14 particles with the Coulomb repulsion 1/r in a periodic 3D cell

14 identical classical particles lie in a periodic cell of volume 14, which is a cube. They and their images interact by v(r) = 1/r, in a uniform neutralizing background. Enclose e₀, the least value of the energy per particle e.

Bounds, including those on the frustration, are rounded outwards (lower ones down, upper ones up). Gaps come from the printed bounds.

The edges are 2.41, 2.41, 2.41, and the wave exp(2πik·x) with indices (n₁ n₂ n₃) has k² = q/5.809, where q = n₁² + n₂² + n₃². Take Ewald's split v = s + w with s = erfc(√π r)/r, and let a hat denote the Fourier transform. Then e = b + ½ Σ s(r) + ½ Σ m ŵ(k). The first sum is over a particle's partners and images, averaged over particles, and the second over k ≠ 0, with m = |Σ exp(2πik·x)|²/196. The constant is b = [−ŝ(0) − w(0)]/2 = −1.5. Both sums are nonnegative, and a particle's own images give 1.90×10⁻⁹, so e₀ ≥ −1.5000.

A Bravais lattice fits if its reciprocal basis has integer indices with determinant ±14. The best found are:
basis | q | first three r (partners) | ½ Σ s | ½ Σ m ŵ | e, at most
(1 −1 −2) (2 −1 1) (1 2 −1) | 6, 6, 6 | 1.018 (6), 1.288 (6), 1.578 (6) | 0.0346 | 0.0390 | −1.4264
(1 0 2) (2 −1 −1) (2 2 0) | 5, 6, 8 | 0.943 (2), 1.033 (2), 1.142 (2) | 0.0374 | 0.0436 | −1.4190
(2 1 0) (1 −1 −2) (0 2 −2) | 5, 6, 8 | 0.927 (2), 1.033 (2), 1.142 (2) | 0.03881 | 0.04410 | −1.4170
(1 0 2) (1 2 0) (2 −1 −2) | 5, 5, 9 | 0.843 (2), 1.102 (2), 1.155 (2) | 0.05273 | 0.05548 | −1.3917
The best of 304 numerical descents is lower by 0.0030. A particle's nearest partners average 3.43 at 0.98, 5.14 at 1.18–1.19, 1.71 at 1.21 and 3.43 at 1.31, and its verified energy gives e₀ ≤ −1.4294.

Following Delsarte and Yudin, move a function g(x) = Σ g_k cos(2πk·x)/14 from the first sum to the second. Both stay nonnegative if g lies below s summed over images and g_k ≥ −ŵ(k), and the bound rises by [g₀ − g(0)]/2. Linear programs find g, and Taylor bounds on boxes prove the inequality. Gaps are relative to the 0.0706 between b and the upper bound. Unused waves have g_k = 0, so their ½ Σ m ŵ is dropped, which is listed for the best trial on the same scale. The relaxed (dual) optimum can give an unused wave an impossible m ≤ −0.002, and the first with k² < 5.5 is named.
q up to | waves | lower bound | gap | dropped | violated | seconds
2 | 18 | −1.4898 | 86% | 52% | m(1 1 1) = −0.43 | 0.1
4 | 32 | −1.4752 | 65% | 49% | m(2 1 0) = −0.063 | 0.1
6 | 80 | −1.4589 | 42% | 12% | m(3 1 1) = −0.10 | 0.1
14 | 250 | −1.4407 | 16% | under 0.1% | m(4 1 0) = −0.023 | 0.3
21 | 436 | −1.4405 | 16% | under 0.1% | m(5 1 0) = −0.061 | 0.5
27 | 618 | −1.4404 | 16% | under 0.1% | – | 0.8
So −1.4404 ≤ e₀ ≤ −1.4294.

Some waves of the best certificate, with m averaged over those related by symmetry (uncertified; 0 means zero within the solvers' tolerance):
indices | number | q | k | ŵ | ŵ + g_k | m, relaxed | m, trial
(1 0 0) | 6 | 1 | 0.415 | 1.08 | 1.07 | 0 | 0
(1 1 0) | 12 | 2 | 0.587 | 0.313 | 0.287 | 0 | 0.00041
(1 1 1) | 8 | 3 | 0.719 | 0.122 | 0.0925 | 0 | 0
(2 0 0) | 6 | 4 | 0.830 | 0.0531 | 0.0284 | 0 | 0.010
(2 1 0) | 24 | 5 | 0.928 | 0.0247 | 0.0052 | 0 | 0
(2 1 1) | 24 | 6 | 1.016 | 0.0120 | 0 | 0.13 | 0.18
(2 2 0) | 12 | 8 | 1.174 | 0.00305 | 0 | 0.55 | 0.38
(2 2 1) | 24 | 9 | 1.245 | 0.00158 | 0 | 0.067 | 0
(3 0 0) | 6 | 9 | 1.245 | 0.00158 | 0 | 0.24 | 0
(3 1 0) | 24 | 10 | 1.312 | 0.000828 | 0 | 0.047 | 0.16
(2 2 2) | 8 | 12 | 1.437 | 0.000234 | 0.0014 | 0 | 0.20
Over all waves, and from unrounded values, the trial's ½ Σ (ŵ + g_k) m is 32% of the gap, with 10% from (2 2 2), and its pairs' s − g is the rest.

The infinite bcc crystal has e = −1.4442. This cell provably frustrates it, by between 0.0038 and 0.015 per particle.